A three-state model of the Ge–H spin correlation in GeH₃⁺, bounded by hand

GeH₃⁺ is trigonal planar, in the yz plane with one bond along z. It has Ge–H = 1.53 Å. Take the Coulomb Hamiltonian Ĥ of 6 electrons (28 more are frozen) in 7 orbitals: 5a₁′² 4e′⁴ of Hartree–Fock (RHF) in cc-pVDZ, and the 4 virtual combinations closest to the STO-3G space. A is the Ge–H spin correlation, the scalar product of the valence spins on the two atoms, averaged over the 3 such bonds. Atomic orbitals are the valence STO-3G functions, projected on the active orbitals and Löwdin-orthogonalized.

Keep only the RHF determinant Φ and the normalized parts 4e′² → 5e′² of ĤΦ and 5a₁′ 4e′ → 6a₁′ 5e′ of AΦ. In that order, rounding defines a finite model. With rows separated by semicolons, the energy above Φ's, in 0.01 Eh, is
H = [0, 12, 8; 12, 132, −19; 8, −19, 145],
and A = −0.3609 + 0.01B, with
B = [0, 20, 19; 20, −8, −16; 19, −16, −1].
Enclose ⟨B⟩ in the lowest eigenvector ψ of H, whose eigenvalue is E₀. Bounds are rounded outwards.

The bounds on s² and 2sΔ, and the second proof's energy U, are rounded up before they are used. Widths and the percentage come from the printed numbers.

Without its first row and column, H has Gershgorin discs that start at 132 − 19 = 113 and 145 − 19 = 126. By interlacing, its second eigenvalue is at least β = 113. The discs of B give −44 ≤ B ≤ 39. A trial vector with mean energy U and variance σ² is within an angle of ψ whose sine s obeys s² ≤ σ²/(σ² + (β − U)²). If B has mean b and variance Δ² in it, splitting ψ along and across it gives b − 2sΔ − s²(b + 44) ≤ ⟨B⟩ ≤ b + 2sΔ + s²(39 − b).

Φ itself has U = b = 0, σ² = 12² + 8² = 208 and Δ² = 20² + 19² = 761. So s² ≤ 208/(208 + 113²) ≈ 0.0161, 2sΔ ≤ 7.01, and ⟨B⟩ lies in [−8, 8].

First-order perturbation theory gives (1, −12/132, −8/145), and 20 times that rounds to v = (20, −2, −1). Then v·v = 405, Hv = (−32, −5, 53) and Bv = (−59, 432, 413), so U = −683/405 ≈ −1.68642, σ² = 3858/405 − U² ≈ 6.6819, b = −2457/405 ≈ −6.067 and Δ² = 360674/405 − b² ≈ 853.7. So s² ≤ 6.6819/(6.6819 + 114.686²) ≈ 0.000508, 2sΔ ≤ 1.32, and ⟨B⟩ lies in [−7.5, −4.7].

Correcting each entry but the first by its residual over H_ii − U gives (20, −2 + 8.4/133.7, −1 − 51.3/146.7), and 5 times that rounds to v = (100, −10, −7). Then v·v = 10149, Hv = (−176, 13, −25) and Bv = (−333, 2192, 2067), so U = −17555/10149 ≈ −1.729727, σ² = 31770/10149 − U² ≈ 0.13840, b = −69689/10149 ≈ −6.867 and Δ² = 9188242/10149 − b² ≈ 858.2. So s² ≤ 0.13840/(0.13840 + 114.73²) ≈ 1.06×10⁻⁵, 2sΔ ≤ 0.191, and ⟨B⟩ lies in [−7.06, −6.67].

Correcting each entry but the first by its residual over H_ii − U gives (100, −10 + 4.3/133.7, −7 + 37.1/146.7), and 5 times that rounds to v = (500, −50, −34). Then v·v = 253656, Hv = (−872, 46, 20) and Bv = (−1646, 10944, 10334), so U = −438980/253656 ≈ −1.7306115, σ² = 762900/253656 − U² ≈ 0.012600, b = −1721556/253656 ≈ −6.787 and Δ² = 229272008/253656 − b² ≈ 857.8. So s² ≤ 0.012600/(0.012600 + 114.731²) ≈ 9.58×10⁻⁷, 2sΔ ≤ 0.0574, and ⟨B⟩ lies in [−6.85, −6.72].

A second proof needs no gap. If H + λB − L is positive, its mean in ψ gives λ⟨B⟩ ≥ L − E₀ ≥ L − U, with U = −1.73061 from the last v. Each L is just under the lowest eigenvalue of H + λB, found numerically, at the best of 12 round λ of each sign. For λ = 0.005 and L = −1.76456 that matrix is [1.76456, 12.1, 8.095; 12.1, 133.72456, −19.08; 8.095, −19.08, 146.75956]. Eliminating from the last row up, exactly but shown rounded, leaves [1.318054, 13.152419; 13.152419, 131.243997], and finally 1.318054 − 13.152419²/131.243997 ≈ 4×10⁻⁶. All pivots are positive, so ⟨B⟩ ≥ (−1.76456 + 1.73061)/0.005 = −6.79.

For λ = −0.005 and L = −1.69723 that matrix is [1.69723, 11.9, 7.905; 11.9, 133.73723, −18.92; 7.905, −18.92, 146.70223]. Eliminating from the last row up, exactly but shown rounded, leaves [1.271272, 12.919498; 12.919498, 131.297142], and finally 1.271272 − 12.919498²/131.297142 ≈ 7×10⁻⁶. All pivots are positive, so ⟨B⟩ ≤ (−1.69723 + 1.73061)/(−0.005) = −6.676.

The second proof's interval is 1.1 times narrower than the first proof's best. Together they put ⟨B⟩ in [−6.79, −6.72], and this model's ⟨A⟩ in [−0.4288, −0.4281]. Diagonalization (uncertified) gives E₀ = −1.73071, a second eigenvalue of 120.1 against β = 113, and ⟨B⟩ = −6.733, of whose size the width is 1.0%. With all ¹A₁ states of these orbitals, ⟨A⟩ would be −0.430; the bounds cover neither the truncation nor the rounding.